Handy–Bessis bounds for a superconducting island with Josephson energy 5 cos φ − 10 sin φ + 3 cos 2φ

A superconducting island has H = 4n² + V in units of its charging energy e²/2C, with V = 5 cos φ − 10 sin φ + 3 cos 2φ. The phase φ has period 2π, and n = −i d/dφ counts Cooper pairs, with no cut-off. V has a local minimum of −13.6 at φ ≈ 1.80; a local maximum of 10.9 at φ ≈ −0.589. Bound the lowest level, E₀.

Bounds, including derived ones, are rounded outwards (lower ones down, upper ones up). Widths come from the printed numbers.

The lowest state has no node, so cₜ = ∫ψ cos tφ dφ and sₜ = ∫ψ sin tφ dφ are the moments of a positive measure. For a test function h, (H − E)h = R with
  R = −4h″ + (5 cos φ − 10 sin φ + 3 cos 2φ − E)h.
At E = E₀, ∫Rψ dφ = 0. Taking h = cos tφ and sin tφ gives
  1.5cₜ₊₂ + 2.5cₜ₊₁ + [4t² − E]cₜ + 2.5cₜ₋₁ + 1.5cₜ₋₂ − 5sₜ₊₁ + 5sₜ₋₁ = 0
  5cₜ₊₁ − 5cₜ₋₁ + 1.5sₜ₊₂ + 2.5sₜ₊₁ + [4t² − E]sₜ + 2.5sₜ₋₁ + 1.5sₜ₋₂ = 0
With c₀ = 1, in terms of E, c₁, s₁ and s₂,
  c₂ = (E − 5c₁ + 10s₁)/3
  s₃ = (30 − 10E + 50c₁ − 115s₁ + 6Es₁ − 15s₂)/9
  c₃ = (−15 − 5E − 8c₁ + 6Ec₁ − 50s₁ + 30s₂)/9
  s₄ = (100E − 80c₁ − 60Ec₁ + 1030s₁ − 30Es₁ − 513s₂ + 18Es₂)/27
  c₄ = (116 − 57E + 2E² + 325c₁ − 20Ec₁ − 650s₁ + 40Es₁ − 100s₂)/9

Their Toeplitz matrix must be positive. Where that fails, some h has R > 0, which the integral above forbids at E₀. At E = −9.6,
  h = 3.7 − cos φ + 2 sin φ − cos 2φ − sin 2φ
  h″ = cos φ − 2 sin φ + 4 cos 2φ + 4 sin 2φ
  R = 21.52 + 5.9 cos φ − 20.3 sin φ − 7 cos 2φ − 15.6 sin 2φ − 9 cos 3φ + 5.5 sin 3φ − 1.5 cos 4φ − 1.5 sin 4φ
R is positive, with minimum 0.81 at φ ≈ 1.67. As h > 0 too, the local energy E + R/h exceeds E, and E₀ > −9.6 (Barta).
At E = −7.8,
  h = 75.3 − 29 cos φ + 86 sin φ − 27 cos 2φ − 16 sin 2φ + 4 cos 3φ − 5 sin 3φ + cos 4φ + sin 4φ
  h″ = 29 cos φ − 86 sin φ + 108 cos 2φ + 64 sin 2φ − 36 cos 3φ + 45 sin 3φ − 16 cos 4φ − 16 sin 4φ
  R = 44.34 + 9.3 cos φ − 49.7 sin φ − 22.7 cos 2φ − 11.8 sin 2φ − 18.3 cos 3φ + 12.5 sin 3φ + 16.3 cos 4φ + 15.3 sin 4φ + 13.5 cos 5φ − 10 sin 5φ + 1.5 cos 6φ + 1.5 sin 6φ
R is positive, with minimum 2.0 at φ ≈ 1.82. Also h > 0, so E₀ > −7.8.
At E = −4,
  h = −1.5 − 4.3 sin φ + cos 2φ + sin 2φ
  h″ = 4.3 sin φ − 4 cos 2φ − 4 sin 2φ
  R = 17 − 10 cos φ − 5.45 sin φ − 6 cos 2φ + 9.25 sin 2φ + 7.5 cos 3φ − 8.95 sin 3φ + 1.5 cos 4φ + 1.5 sin 4φ
R is positive, with minimum 0.48 at φ ≈ 2.69. Here h changes sign at φ ≈ −3.06 and −0.277. Kept only where h < 0, so that hR < 0, the test function is a trial state of energy below E, so E₀ < −4.
At E = −7.57,
  h = −66 + 27 cos φ − 86 sin φ + 25 cos 2φ + 15.6 sin 2φ − 4 cos 3φ + 5 sin 3φ − cos 4φ − sin 4φ
  h″ = −27 cos φ + 86 sin φ − 100 cos 2φ − 62.4 sin 2φ + 36 cos 3φ − 45 sin 3φ + 16 cos 4φ + 16 sin 4φ
  R = 35.38 + 1.39 cos φ − 34.52 sin φ − 7.75 cos 2φ + 8.692 sin 2φ + 9.22 cos 3φ − 4.65 sin 3φ − 19.07 cos 4φ − 15.67 sin 4φ − 13.5 cos 5φ + 10 sin 5φ − 1.5 cos 6φ − 1.5 sin 6φ
R is positive, with minimum 2.0 at φ ≈ 0.0833. Here h < 0, so the local energy E + R/h is below E, and E₀ < −7.57.
The table has the best bounds found as more moments are used, each with an exactly checked h. Diagonalization guides the search for E. The interval's width is relative to the first excitation energy, E₁ − E₀ ≈ 10.0.

moments up to | matrix size | E₀ | width | seconds
harmonic 2 | 3 | [−13.6, 11.0] | 2.5 | 0.03
harmonic 4 | 5 | [−9.1, −5.1] | 0.40 | 0.03
harmonic 6 | 7 | [−7.76, −7.60] | 0.016 | 0.05
harmonic 8 | 9 | [−7.6836, −7.6808] | 2.8×10⁻⁴ | 0.07
harmonic 10 | 11 | [−7.682204, −7.682180] | 2.4×10⁻⁶ | 0.1
harmonic 12 | 13 | [−7.6821919, −7.6821917] | 2.0×10⁻⁸ | 0.1

Perturbation theory about the free island multiplies its lowest state by 1 + h₁ + h₂ + …, with
  h₁ = (−20 cos φ + 40 sin φ − 3 cos 2φ)/16
  h₂ = (3600 cos φ + 7200 sin φ − 3600 cos 2φ − 4800 sin 2φ + 400 cos 3φ − 800 sin 3φ + 27 cos 4φ)/6144
Its partial sums, of the terms as rounded, compare with the best bounds on E₀ as follows.

order | energy term | sum | (sum − nearer bound)/(E₁ − E₀)
0 and 1 | 0 | 0 | 0.77
2 | −509/32 ≈ −15.91 | −15.91 | −0.82
3 | −675/128 ≈ −5.27 | −21.18 | −1.3
4 | ≈ 50.97 | 29.79 | 3.7
5 | ≈ 51.67 | 81.46 | 8.9
6 | ≈ −337.11 | −255.65 | −25

Let E* be the lowest level for V = 5 cos φ − 5 sin φ + 3 cos 2φ. With test functions h,
  R = −4h″ + (5 cos φ − 5 sin φ + 3 cos 2φ − E)h
  1.5cₜ₊₂ + 2.5cₜ₊₁ + [4t² − E]cₜ + 2.5cₜ₋₁ + 1.5cₜ₋₂ − 2.5sₜ₊₁ + 2.5sₜ₋₁ = 0
  2.5cₜ₊₁ − 2.5cₜ₋₁ + 1.5sₜ₊₂ + 2.5sₜ₊₁ + [4t² − E]sₜ + 2.5sₜ₋₁ + 1.5sₜ₋₂ = 0
  c₂ = (E − 5c₁ + 5s₁)/3
  s₃ = (15 − 5E + 25c₁ − 40s₁ + 6Es₁ − 15s₂)/9
  c₃ = (−15 − 5E − 8c₁ + 6Ec₁ − 25s₁ + 15s₂)/9
At E = −5.5,
  h = 6 − 2 cos φ + 3 sin φ − cos 2φ − sin 2φ
  h″ = 2 cos φ − 3 sin φ + 4 cos 2φ + 4 sin 2φ
  R = 19 + 8 cos φ − 11 sin φ − cos 2φ − 9 sin 2φ − 8 cos 3φ + 4.5 sin 3φ − 1.5 cos 4φ − 1.5 sin 4φ
R is positive, with minimum 0.69 at φ ≈ 1.79. Also h > 0, so E* > −5.5.
At E = −2,
  h = −4 + 3 cos φ − 5 sin φ + cos 2φ + sin 2φ
  h″ = −3 cos φ + 5 sin φ − 4 cos 2φ − 4 sin 2φ
  R = 13.5 + 2.5 cos φ + 2.5 sin φ + cos 2φ − 2 sin 2φ + 9.5 cos 3φ − 7.5 sin 3φ + 1.5 cos 4φ + 1.5 sin 4φ
R is positive, with minimum 0.98 at φ ≈ 0.872. Here h changes sign at φ ≈ −1.57 and 0, so E* < −2.
Moments up to harmonic 12 put E* in [−3.9724609, −3.9724607], and E* − E₀ in [3.7097308, 3.7097312].